Masses 1, 1, 4 and 5 with charges 3, 3, 2 and 1 in a 3D trap, at coupling 0.2

In the 3D continuum (ħ = 1), with no exchange symmetry imposed,
H = p₁²/2 + p₂²/2 + p₃²/8 + p₄²/10 + 3r₁²/2 + 3r₂²/2 + r₃² + r₄²/2 + 1.8/r₁₂ + 1.2/r₁₃ + 0.6/r₁₄ + 1.2/r₂₃ + 0.6/r₂₄ + 0.4/r₃₄.
Bound the lowest energy E.

Final and intermediate bounds are rounded outwards (lower ones down, upper ones up), with their coefficients rounded in the safe direction. Gaps come from the printed bounds.

1. No repulsion. Dropping the positive repulsion leaves independent oscillators, so E ≥ (3/2)(√3 + √3 + √2/2 + √5/5) ≥ 6.927.

2. Tangents. By convexity in r², g/r ≥ 3g/(2d) − gr²/(2d³):
d = 1.6: 1.8/r₁₂ ≥ 1.6875 − 0.440r₁₂²/2
d = 1.4: 1.2/r₁₃ ≥ 1.2857 − 0.438r₁₃²/2
d = 1.5: 0.6/r₁₄ ≥ 0.6 − 0.178r₁₄²/2
d = 1.4: 1.2/r₂₃ ≥ 1.2857 − 0.438r₂₃²/2
d = 1.5: 0.6/r₂₄ ≥ 0.6 − 0.178r₂₄²/2
d = 1.4: 0.4/r₃₄ ≥ 0.4285 − 0.146r₃₄²/2
The potential is then at least 5.8874 + Σ Kᵢⱼrᵢ·rⱼ/2, with K = [1.944, 0.44, 0.438, 0.178; 0.44, 1.944, 0.438, 0.178; 0.438, 0.438, 0.978, 0.146; 0.178, 0.178, 0.146, 0.498].

3. A sum of squares. For symmetric B and the mass matrix M, Σ ‖(∇ⱼ + (Br)ⱼ)ψ‖²/(2mⱼ) ≥ 0 says that the kinetic energy plus r·BM⁻¹Br/2 is at least (3/2)Σ Bᵢᵢ/mᵢ. B = [1.37, 0.16, 0.22, 0.09; 0.16, 1.37, 0.22, 0.09; 0.22, 0.22, 1.86, 0.14; 0.09, 0.09, 0.14, 1.52] leaves
K − BM⁻¹B = [0.02778, −0.01212, −0.00342, 0.00524; −0.01212, 0.02778, −0.00342, 0.00524; −0.00342, −0.00342, 0.01238, −0.00126; 0.00524, 0.00524, −0.00126, 0.01482],
which is diagonally dominant, hence nonnegative. Dropping it, E ≥ 5.8874 + (3/2)(1.37 + 1.37 + 1.86/4 + 1.52/5) ≥ 11.150.

4. A Gaussian trial state. In exp(−r·Cr/20), ⟨pᵢ²⟩ = 0.15Cᵢᵢ, and each Cartesian component has the covariance 5C⁻¹. A component of rᵢⱼ has the variance σ² = 5(C⁻¹ᵢᵢ + C⁻¹ⱼⱼ − 2C⁻¹ᵢⱼ), and ⟨1/rᵢⱼ⟩ = √(2/π)/σ. Take C = [13, 2, 2, 1; 2, 13, 2, 1; 2, 2, 18, 2; 1, 1, 2, 14], whose leading minors are 13, 165, 2882, 39468, with C⁻¹ = [3158, −430, −286, −154; −430, 3158, −286, −154; −286, −286, 2288, −286; −154, −154, −286, 2882]/39468.
Kinetic energy: 0.075(13 + 13 + 18/4 + 14/5) = 2.4975
Trap: (15/2)(3·3158 + 3·3158 + 2·2288 + 2882)/39468 ≤ 5.0179
Repulsion: √(15787.2/π)·(1.8/√7176 + 1.2/√6018 + 0.6/√6348 + 1.2/√6018 + 0.6/√6348 + 0.4/√5742) ≤ 5.1413
So E ≤ 2.4975 + 5.0179 + 5.1413 ≤ 12.657.

Result: 11.150 ≤ E ≤ 12.657. The gap is 26.3% of the trial energy's rise above step 1, 5.73.

Second case. With no exchange symmetry imposed,
H = p₁²/2 + p₂²/2 + p₃²/8 + p₄²/10 + 3r₁²/2 + 3r₂²/2 + r₃² + r₄²/2 + 4.5/r₁₂ + 3/r₁₃ + 1.5/r₁₄ + 3/r₂₃ + 1.5/r₂₄ + 1/r₃₄.

1. No repulsion. Dropping the positive repulsion leaves independent oscillators, so E ≥ (3/2)(√3 + √3 + √2/2 + √5/5) ≥ 6.92.

2. Tangents. By convexity in r², g/r ≥ 3g/(2d) − gr²/(2d³):
d = 1.9: 4.5/r₁₂ ≥ 3.552 − 0.657r₁₂²/2
d = 1.8: 3/r₁₃ ≥ 2.5 − 0.515r₁₃²/2
d = 1.8: 1.5/r₁₄ ≥ 1.25 − 0.258r₁₄²/2
d = 1.8: 3/r₂₃ ≥ 2.5 − 0.515r₂₃²/2
d = 2: 1.5/r₂₄ ≥ 1.125 − 0.188r₂₄²/2
d = 1.7: 1/r₃₄ ≥ 0.882 − 0.204r₃₄²/2
The potential is then at least 11.809 + Σ Kᵢⱼrᵢ·rⱼ/2, with K = [1.57, 0.657, 0.515, 0.258; 0.657, 1.64, 0.515, 0.188; 0.515, 0.515, 0.766, 0.204; 0.258, 0.188, 0.204, 0.35].

3. A sum of squares. B = [1.21, 0.26, 0.27, 0.15; 0.26, 1.24, 0.27, 0.09; 0.27, 0.27, 1.55, 0.22; 0.15, 0.09, 0.22, 1.23] leaves
K − BM⁻¹B = [0.015575, −0.000925, 0.006875, 0.00135; −0.000925, 0.014955, 0.001415, 0.00041; 0.006875, 0.001415, 0.009895, −0.00017; 0.00135, 0.00041, −0.00017, 0.00472],
which is diagonally dominant, hence nonnegative. Dropping it, E ≥ 11.809 + (3/2)(1.21 + 1.24 + 1.55/4 + 1.23/5) ≥ 16.43.

4. A Gaussian trial state. Take C = [11, 3, 3, 2; 3, 11, 3, 2; 3, 3, 12, 2; 2, 2, 2, 9], whose leading minors are 11, 112, 1200, 9968, with C⁻¹ = [1039, −207, −184, −144; −207, 1039, −184, −144; −184, −184, 944, −128; −144, −144, −128, 1200]/9968.
Kinetic energy: 0.075(11 + 11 + 12/4 + 9/5) = 2.01
Trap: (15/2)(3·1039 + 3·1039 + 2·944 + 1200)/9968 ≤ 7.014
Repulsion: √(3987.2/π)·(4.5/√2492 + 3/√2351 + 1.5/√2527 + 3/√2351 + 1.5/√2527 + 1/√2400) ≤ 10.474
So E ≤ 2.01 + 7.014 + 10.474 ≤ 19.50.

Result: 16.43 ≤ E ≤ 19.50. The gap is 24.4% of the trial energy's rise above step 1, 12.58.